Random springs in a harmonic bcc lattice: the zero-point energy

Atoms of mass 1 (A) and 3 (B) on an infinite bcc lattice with A atoms at the corners of cubes and B atoms at their centres move in three dimensions. A spring along the unit vector d costs ½K(d·(x_i − x_j))², with K = 1 to first neighbours (4 springs per atom). Independently, with probability 1/5, each spring has its stiffness multiplied by 9.
Bound the quantum ground-state energy per atom, e, with ħ = 1.

Bounds and ranges, including those in percent, are rounded outwards (lower ends down, upper ends up). Gaps and other percentages come from the printed bounds.

Let ξ = 1 or 9 be the factor on a spring's stiffness, so that ξ_k = ⟨ξᵏ⟩ = 2.6, 17, 146.6, 1313. With D the force-constant matrix in mass-weighted coordinates, e = ½ tr √D per atom. This is 1.8134 to 1.8157 if every ξ = 1, and 5.4402 to 5.4470 if every ξ = 9. It is jointly concave in the ξ's and, as a trace norm, jointly convex in their square roots. By Jensen's inequality, the uniform crystal with ξ = 2.6 gives e ≤ 2.928, and that with ξ = 1.96 = ⟨√ξ⟩² gives e ≥ 2.538. The latter is also the energy of two pure domains, up to rounding.

At most μ₀ = 3 modes per atom can have ω > 0. The moments μ_k = tr Dᵏ per atom are sums over closed walks on the springs. Staying on one has the weight K(1/m_i + 1/m_j), and stepping to another at the same atom ±K/m times the cosine of their angle. Using one spring j times brings a factor ξ_j:
μ₁ = (16/3)ξ₁ = 208/15
μ₂ = (64/9)ξ₂ + (200/27)ξ₁² = 4616/27
μ₃ = (256/27)ξ₃ + (800/27)ξ₁ξ₂ + (1120/243)ξ₁³ = 16892288/6075
μ₄ = (1024/81)ξ₄ + (12800/243)ξ₁ξ₃ + (67112/2187)ξ₂² + (94736/2187)ξ₁²ξ₂ − (8240/2187)ξ₁⁴ ≈ 50350.86

Now 2e sums ω over the modes, and μ_k sums ω²ᵏ. By Hölder's inequality, e ≤ ½√(μ₀μ₁) ≤ 3.225 and e ≥ ½√(μ₁³/μ₂) ≥ 1.974. Polynomials that are nonnegative for ω ≥ 0 and have no odd power beyond ω, summed over the modes, do better:
(ω − 1.5)²(ω − 4)²(ω² + 11ω + 36.25) = ω⁶ − 42.5ω⁴ + 841.5625ω² − 1996.5ω + 1305 ≥ 0, so 3993e ≤ 1305μ₀ + 841.5625μ₁ − 42.5μ₂ + μ₃, or e ≤ 2.780.
ω(ω − 3)²(ω − 4)²(61ω³ + 854ω² + 4309ω + 8232) = 61ω⁸ − 3194ω⁶ + 64621ω⁴ − 762480ω² + 1185408ω ≥ 0, so 2370816e ≥ 762480μ₁ − 64621μ₂ + 3194μ₃ − 61μ₄, or e ≥ 2.250.

Such polynomials with n double roots need the moments up to μ_2n, and the best roots are Gauss nodes. The moments are exact, from an expansion in the fluctuations of ξ with the listed number of terms.
n | μ_2n/μ_(2n−1) | terms | e ≥ | e ≤ | gap/upper bound | seconds from n − 1 to n
2 | 18.1 | 8106 | 2.310 | 2.771 | 17% | 0.02
3 | 20.5 | 138234 | 2.475 | 2.704 | 8.5% | 0.3
4 | 22.2 | 2324466 | 2.522 | 2.671 | 5.6% | 9
The moments haven't caught up with the lower bound from uniform crystals, and 2.538 ≤ e ≤ 2.671.

The random mixture lies at most 5.3% above two pure domains. At other probabilities, with n = 3 or the domains for the lower bound:
probability | μ₁ | μ₂ | e ≥ | e ≤ | excess over domains
0.1 | 9.6 | 88 | 2.176 (domains) | 2.302 | at most 5.8%
0.25 | 16 | 216 | 2.720 (domains) | 2.901 | at most 6.7%
0.5 | 80/3 | 12872/27 | 3.635 | 3.845 | 0.1% to 6.1%
0.75 | 112/3 | 21512/27 | 4.552 | 4.706 | 0.2% to 3.9%
0.9 | 656/15 | 27464/27 | 5.077 (domains) | 5.179 | at most 2.0%